Bound states of a waveguide link with two leads

· · A · · · ·
· · B C · D ·
← E F G H I J
· K L · · M ·
N O · · · · ·
· ↓ · · · · ·

A to O are unit squares. Each arrow continues its row or column to infinity. With hard walls, bound the eigenvalues λₙ of −∇² below the continuum.

Bounds are rounded outwards (lower ones down, upper ones up). Gaps and binding energies come from the printed numbers.

The leads are 1 wide, so the continuum's edge is π² = 9.869604. Cutting off the leads and separating these pieces, with Neumann conditions on all sides that aren't entirely wall, can only lower any level that lies below the edge:

piece | size | hard on | levels/π²
A, D | 1×1 | left, right, top | too high: 1 + (1/2)² = 5/4
BC, KL, NO | 2×1 | left, right | (1/2)² + 0 = 1/4; too high: 1 + 0 = 1
EFG | 3×1 | no side | 0 + 0 = 0; (1/3)² + 0 = 1/9; (2/3)² + 0 = 4/9; too high: 0 + 1 = 1
H | 1×1 | bottom, top | too high: 0 + 1 = 1
I | 1×1 | no side | 0 + 0 = 0; too high: 0 + 1 = 1
J | 1×1 | right, bottom, top | too high: (1/2)² + 1 = 5/4
M | 1×1 | left, right, bottom | too high: 1 + (1/2)² = 5/4

With seven values below 1, at most seven levels lie there. Hard walls around EFKL (2×2, with 1/2) prove at least one.

Cut each lead off. A hard wall at the cut raises the levels. A Robin wall with the coefficient κ = √(t − ε), where t is that lead's threshold, can only lower any level that lies below the energy ε. With ε at the edge, finite elements (Lehmann–Goerisch from below, Ritz from above) bracket the count:

lead kept, in widths | Robin levels ≥ | hard levels ≤ | count | time
0 | 3.359, 4.944, 6.598, 7.074, 9.102, 9.437, 10.10 | 3.514, 5.263, 6.601, 8.879, 9.366, 10.80 | 5 to 6 | 0.6 s
1/2 | 3.444, 5.099, 6.599, 7.752, 9.274, 9.525, 10.09 | 3.455, 5.131, 6.601, 8.156, 9.349, 10.01 | 5 to 6 | 0.6 s
3/2 | 3.449, 5.114, 6.599, 7.920, 9.312, 9.590, 10.03 | 3.450, 5.116, 6.601, 7.946, 9.330, 9.729, 10.31 | 6 | 0.8 s

Putting ε at each level gives the lower bounds below, and trial tails that decay at the rate κ give the upper ones. Binding is the edge minus the upper bound.

n | κ | lower | upper | binding/edge | gap/binding
1 | 2.533 | 3.44947 | 3.44952 | 65.0% | 0.00078%
2 | 2.18 | 5.11497 | 5.11503 | 48.2% | 0.0013%
3 | 1.807 | 6.59983 | 6.60011 | 33.1% | 0.0086%
4 | 1.391 | 7.93310 | 7.93336 | 19.6% | 0.013%
5 | 0.7398 | 9.32188 | 9.32201 | 5.55% | 0.024%
6 | 0.4785 | 9.64030 | 9.64049 | 2.32% | 0.083%

So exactly six levels lie below the edge. The maps give the trial probabilities in percent (uncertified), with the sign of ψ, or ± where both signs matter.

n = 1, with under 1% in the leads:
 ·  · <1  ·  ·  ·  ·
 ·  · 12  8  · <1  ·
 · 12 37 12 <1 <1 <1
 ·  9 10  ·  · <1  ·
<1 <1  ·  ·  ·  ·  ·

n = 2, with 1% in the leads:
  ·   ·  <1   ·   ·   ·   ·
  ·   · −14 −15   ·  <1   ·
  · +14  ±9 −14  −1  <1  <1
  · +20 +10   ·   ·  <1   ·
 <1  +2   ·   ·   ·   ·   ·

n = 3, with under 1% in the leads (rounding makes the sum 99%):
  ·   ·  <1   ·   ·   ·   ·
  ·   ·  <1  <1   ·  +7   ·
  ·  <1  <1  <1  +9 +69  +7
  ·  <1  <1   ·   ·  +7   ·
 <1  <1   ·   ·   ·   ·   ·

n = 4, with 10% in the leads:
  ·   ·  <1   ·   ·   ·   ·
  ·   ·  +1  +2   ·  <1   ·
  ·  −3  −5  +1  <1  <1  <1
  · +11  ±1   ·   ·  <1   ·
+11 +55   ·   ·   ·   ·   ·

n = 5, with 3% in the leads:
  ·   ·  +8   ·   ·   ·   ·
  ·   · +34  ±5   ·  <1   ·
  ·  +5  ±5 −28  −7  +1  <1
  ·  ±1  −3   ·   ·  <1   ·
 <1  <1   ·   ·   ·   ·   ·

n = 6, with 28% in the leads:
  ·   ·  <1   ·   ·   ·   ·
  ·   ·  −2  +7   ·  <1   ·
  · +18 −18 +11  +4  <1  <1
  ·  +6  −4   ·   ·  <1   ·
 <1  −2   ·   ·   ·   ·   ·